A sum of squares for the cluster model in a field on an infinite zigzag ladder

Each site has a spin ½ with Pauli matrices X, Y, Z, and a string is a product of these. H is the sum of h over all shifts of the site numbers by multiples of 2. Enclose the ground-state energy per cell, e₀, for
  (a) h = −4Z₁Z₂X₃Z₄Z₅ − Z₂Z₃X₄Z₅Z₆ − X₁ − X₂
  (b) h = −2Z₁Z₂X₃Z₄Z₅ − 2Z₂Z₃X₄Z₅Z₆ − 2X₁ − 3X₂

Bounds are rounded outwards (lower ones down, upper ones up). Unless stated otherwise, percentages come from the rounded numbers as printed.

(a) Giving each term its own lowest eigenvalue, e₀ ≥ −7. The aim is to write the energy as a constant plus squares A†A, whose means cannot be negative. H is unchanged by shifts. Average the ground state over them, and write ≃ between operators that then have equal means. In A†A, two strings with real coefficients leave a cross term only if they commute, and a relative factor i reverses that. Take
  A₁ = 8 − 8Z₃Z₄X₅Z₆Z₇ − 2X₃ − 2X₄ + Z₁Z₂Y₃Y₅Z₆Z₇
    A₁² = 137 − 128Z₃Z₄X₅Z₆Z₇ − 32X₃ − 32X₄ + 16Z₁Z₂Y₃Y₅Z₆Z₇ − 16Z₁Z₂X₃Z₄Z₅ + 8X₃X₄ − 4Z₁Z₂Y₃X₄Y₅Z₆Z₇ ≃ 137 − 144Z₁Z₂X₃Z₄Z₅ − 32X₁ − 32X₂ + 16Z₁Z₂Y₃Y₅Z₆Z₇ + 8X₁X₂ − 4Z₁Z₂Y₃X₄Y₅Z₆Z₇
  A₂ = 3 − 6Z₄Z₅X₆Z₇Z₈ + iZ₄Y₅X₆Z₇Z₈ + 3Z₂Z₃Y₄Y₆Z₇Z₈
    A₂†A₂ = 55 − 36Z₄Z₅X₆Z₇Z₈ + 18Z₂Z₃Y₄Y₆Z₇Z₈ − 12X₅ − 36Z₂Z₃X₄Z₅Z₆ ≃ 55 − 72Z₂Z₃X₄Z₅Z₆ + 18Z₂Z₃Y₄Y₆Z₇Z₈ − 12X₁
  A₃ = Z₁Z₂X₃Z₄Z₅ − 4iZ₁Z₂X₃Y₄Z₅ + 4iZ₃Y₄X₅Z₆Z₇ + 2Z₁Z₂Z₄Z₅
    A₃†A₃ = 37 − 8X₄ + 8Z₁Z₂Y₃X₄Y₅Z₆Z₇ + 4X₃ − 32Z₁Z₂Y₃Y₅Z₆Z₇ − 16X₃X₄ ≃ 37 − 8X₂ + 8Z₁Z₂Y₃X₄Y₅Z₆Z₇ + 4X₁ − 32Z₁Z₂Y₃Y₅Z₆Z₇ − 16X₁X₂
Let W = 2A₁² + A₂†A₂ + A₃†A₃, and compare it with the energy term by term:
operator | coefficient in W | in 72h
Z₁Z₂X₃Z₄Z₅ | 2·(−144) = −288 | −288
Z₂Z₃X₄Z₅Z₆ | −72 | −72
X₁ | 2·(−32) − 12 + 4 = −72 | −72
X₂ | 2·(−32) − 8 = −72 | −72
Z₁Z₂Y₃Y₅Z₆Z₇ | 2·16 − 32 = 0 | 0
X₁X₂ | 2·8 − 16 = 0 | 0
Z₁Z₂Y₃X₄Y₅Z₆Z₇ | 2·(−4) + 8 = 0 | 0
Z₂Z₃Y₄Y₆Z₇Z₈ | 18 | 0
1 | 2·137 + 55 + 37 = 366 | 0
So 72h ≃ W − 366 − 18Z₂Z₃Y₄Y₆Z₇Z₈. As ⟨W⟩ ≥ 0 and no string's mean exceeds 1 in size, e₀ ≥ (−366 − 18)/72 = −16/3 ≥ −5.3334.

For an upper bound, take the uniform mixture with Z₁Z₂X₃Z₄Z₅ = Z₂Z₃X₄Z₅Z₆ = 1, repeated every two sites. Only products of the fixed strings have nonzero means, so ⟨X₁⟩ = ⟨X₂⟩ = 0. This gives ⟨h⟩ = −4 − 1 = −5.

Hence −5.3334 ≤ e₀ ≤ −5, a gap of 6.7% of the trial energy's depth below the spectrum's mean (at 0). A ring of 12 sites gives −5.103 (uncertified). Of the unrounded lower bound's slack in that ring, in shares rounded to add up, the squares in turn hold 55%, 4%, 37%, and the leftover terms 4%.

(b) Term by term, e₀ ≥ −9. Average as before. Take
  A₁ = 3X₁ − 4X₄ − 2iY₄Z₅X₆Z₇Z₈
    A₁†A₁ = 29 − 24X₁X₄ − 16Z₄Z₅X₆Z₇Z₈ ≃ 29 − 24X₁X₄ − 16Z₂Z₃X₄Z₅Z₆
  A₂ = 9 − 4Z₃Z₄X₅Z₆Z₇ − 4X₃ − 3X₆ − 3Z₂Z₃Z₅Z₆
    A₂² = 131 − 72Z₃Z₄X₅Z₆Z₇ − 72X₃ − 54X₆ − 54Z₂Z₃Z₅Z₆ + 24X₃X₆ ≃ 131 − 72Z₁Z₂X₃Z₄Z₅ − 72X₁ − 54X₂ − 54Z₂Z₃Z₅Z₆ + 24X₁X₄
  A₃ = 5 − 4Z₂Z₃X₄Z₅Z₆ − 6X₄ + 6Z₂Z₃Z₅Z₆
    A₃² = 113 − 112Z₂Z₃X₄Z₅Z₆ − 108X₄ + 108Z₂Z₃Z₅Z₆ ≃ 113 − 112Z₂Z₃X₄Z₅Z₆ − 108X₂ + 108Z₂Z₃Z₅Z₆
Let W = 2A₁†A₁ + 2A₂² + A₃²:
operator | in W | in 72h
Z₁Z₂X₃Z₄Z₅ | 2·(−72) = −144 | −144
Z₂Z₃X₄Z₅Z₆ | 2·(−16) − 112 = −144 | −144
X₁ | 2·(−72) = −144 | −144
X₂ | 2·(−54) − 108 = −216 | −216
X₁X₄ | 2·(−24) + 2·24 = 0 | 0
Z₂Z₃Z₅Z₆ | 2·(−54) + 108 = 0 | 0
1 | 2·29 + 2·131 + 113 = 433 | 0
So 72h ≃ W − 433. As ⟨W⟩ ≥ 0, e₀ ≥ −433/72 ≥ −6.0139.

For an upper bound, start from the state with X₁ = X₂ = X₃ = X₄ = 1, repeated every four sites. With c = cos θ and s = sin θ, U = exp(iθG/2) has U†PU = cP + i·sPG if P anticommutes with G. Apply U, with all its repeats, in turn for
  G = Z₄Y₅X₆Z₇Z₈, c₁ = 40/41, s₁ = 9/41
  G = Z₁Y₂X₃Z₄Z₅, c₂ = 40/41, s₂ = 9/41
  G = Z₃Z₄X₅Y₆Z₇, c₃ = 40/41, s₃ = 9/41
Only products of the fixed strings have nonzero means in the starting state, so ⟨Z₁Z₂X₃Z₄Z₅⟩ = s₂c₃ = 360/1681, ⟨Z₂Z₃X₄Z₅Z₆⟩ = 0, ⟨X₁⟩ = c₁c₂² = 64000/68921, ⟨X₂⟩ = c₂c₃ = 1600/1681, ⟨Z₃Z₄X₅Z₆Z₇⟩ = c₂s₃ = 360/1681, ⟨Z₄Z₅X₆Z₇Z₈⟩ = s₁ = 9/41, ⟨X₃⟩ = c₁c₃² = 64000/68921, ⟨X₄⟩ = c₁²c₂c₃ = 2560000/2825761. The terms of h and of its shift by 2 give e₀ ≤ [−2·(360/1681) − 2·(64000/68921) − 3·(1600/1681) − 2·(360/1681) − 2·(9/41) − 2·(64000/68921) − 3·(2560000/2825761)]/2 ≤ −5.2916.

Hence −6.0139 ≤ e₀ ≤ −5.2916, a gap of 14% of the trial energy's depth below the spectrum's mean (at 0). A ring of 12 sites gives −5.466. The squares hold 21%, 53%, 26%.